A particle in a convex heptagon

The vertices are A(1, 0), B(7, 0), C(8, 3), D(7, 5), E(6, 6), F(1, 5) and G(0, 1). Bound the lowest eigenvalue λ of the continuum −∇² with hard walls.

Bounds are rounded outwards (lower ones down, upper ones up), and mean energies are rounded up. Gaps and errors come from the printed bounds.

Each side has a linear function d that vanishes on it, and a point's distance from it is d/|∇d|.

side | function | length | value at (4, 3) | length/distance
AB | d₁ = y | 6 | 3 | 2
BC | d₂ = y + 21 − 3x | √10 | 12 | 5/6
CD | d₃ = 19 − 2x − y | √5 | 8 | 5/8
DE | d₄ = 12 − x − y | √2 | 5 | 2/5
EF | d₅ = x + 24 − 5y | √26 | 13 | 2
FG | d₆ = 4x + 1 − y | √17 | 14 | 17/14
GA | d₇ = x + y − 1 | √2 | 6 | 1/3

The area is S = 38, the perimeter P = 23.449, and the last column adds up to Q = 7.4060. As 11d₁ + d₃ + 2d₅ = 67, the inradius is R ≤ 67/(11 + √5 + 2√26) ≤ 2.860. With j = 2.4048255… the first zero of J₀, the classical inequalities for convex regions give:

name | inequality | bound
Hersch | λ ≥ (π/2R)² | 0.3016
Makai | λ ≥ (πP/4S)² | 0.2348
Faber–Krahn | λ ≥ πj²/S | 0.4781
Pólya–Szegő | λ ≤ j²Q/2S | 0.5636
Pólya | λ ≤ (πP/2S)² | 0.9396

Next, |∇ψ|² = (∂yψ)² + (∂xψ)². The longest chords in these directions are 6×(0, 1) (between E and (6, 0)) and (15/2)×(1, 0) (between C and (1/2, 3)). On a chord t×v, the squared derivative along v costs at least π²/t², so λ ≥ π²(1/36 + 4/225) ≥ 0.4496.

Barta's bound is the infimum of −∇²φ/φ for a positive φ. With φ = d₁^0.7 d₂^0.8 d₃^0.2 d₄^0.5 d₅^0.7 d₆^0.7 d₇^0.4 that ratio is

0.21/d₁² + 1.6/d₂² + 0.8/d₃² + 0.5/d₄² + 5.46/d₅² + 3.57/d₆² + 0.48/d₇² − 1.12/(d₁d₂) + 0.28/(d₁d₃) + 0.7/(d₁d₄) + 4.9/(d₁d₅) + 0.98/(d₁d₆) − 0.56/(d₁d₇) − 1.6/(d₂d₃) − 1.6/(d₂d₄) + 8.96/(d₂d₅) + 14.56/(d₂d₆) + 1.28/(d₂d₇) − 0.6/(d₃d₄) − 0.84/(d₃d₅) + 1.96/(d₃d₆) + 0.48/(d₃d₇) − 2.8/(d₄d₅) + 2.1/(d₄d₆) + 0.8/(d₄d₇) − 8.82/(d₅d₆) + 2.24/(d₅d₇) − 1.68/(d₆d₇).

Exact Bernstein coefficients on 15 triangles show it to be at least 0.367. At (4.6, 2.9), where d = (2.9, 10.1, 6.9, 4.5, 14.1, 16.5, 6.5), it is 0.3680. This bound is below Faber–Krahn's.

Crouzeix–Raviart elements prove λ₂ ≥ 1.09, so Temple's bound is mean − variance/(1.09 − mean). The trial states are d₁d₂d₃d₄d₅d₆d₇ times a polynomial. The mean energy and variance below belong to the polynomial that is best for Temple, and Rayleigh's upper bound has its own.

degree | terms | mean | variance | Temple | Rayleigh | gap/Rayleigh | time
0 | 1 | 0.5726 | 0.0740 | 0.4295 | 0.5726 | 25% | 8 ms
1 | 3 | 0.5768 | 0.0733 | 0.4339 | 0.5543 | 22% | 9 ms
2 | 6 | 0.57085 | 0.0669 | 0.4419 | 0.5337 | 17% | 10 ms
4 | 15 | 0.5751 | 0.0582 | 0.4620 | 0.5237 | 12% | 20 ms
6 | 28 | 0.5797 | 0.0537 | 0.4744 | 0.5204 | 8.8% | 30 ms
8 | 45 | 0.5853 | 0.0515 | 0.4832 | 0.51906 | 6.9% | 60 ms

Lehmann–Goerisch with 861 quintic finite-element functions gives 0.5180645 ≤ λ ≤ 0.5180651. Measured from the latter, Temple's error at degree 8 is about 35 times Rayleigh's. At D, with 161.6°, ψ grows as r^1.11, but these polynomials as r².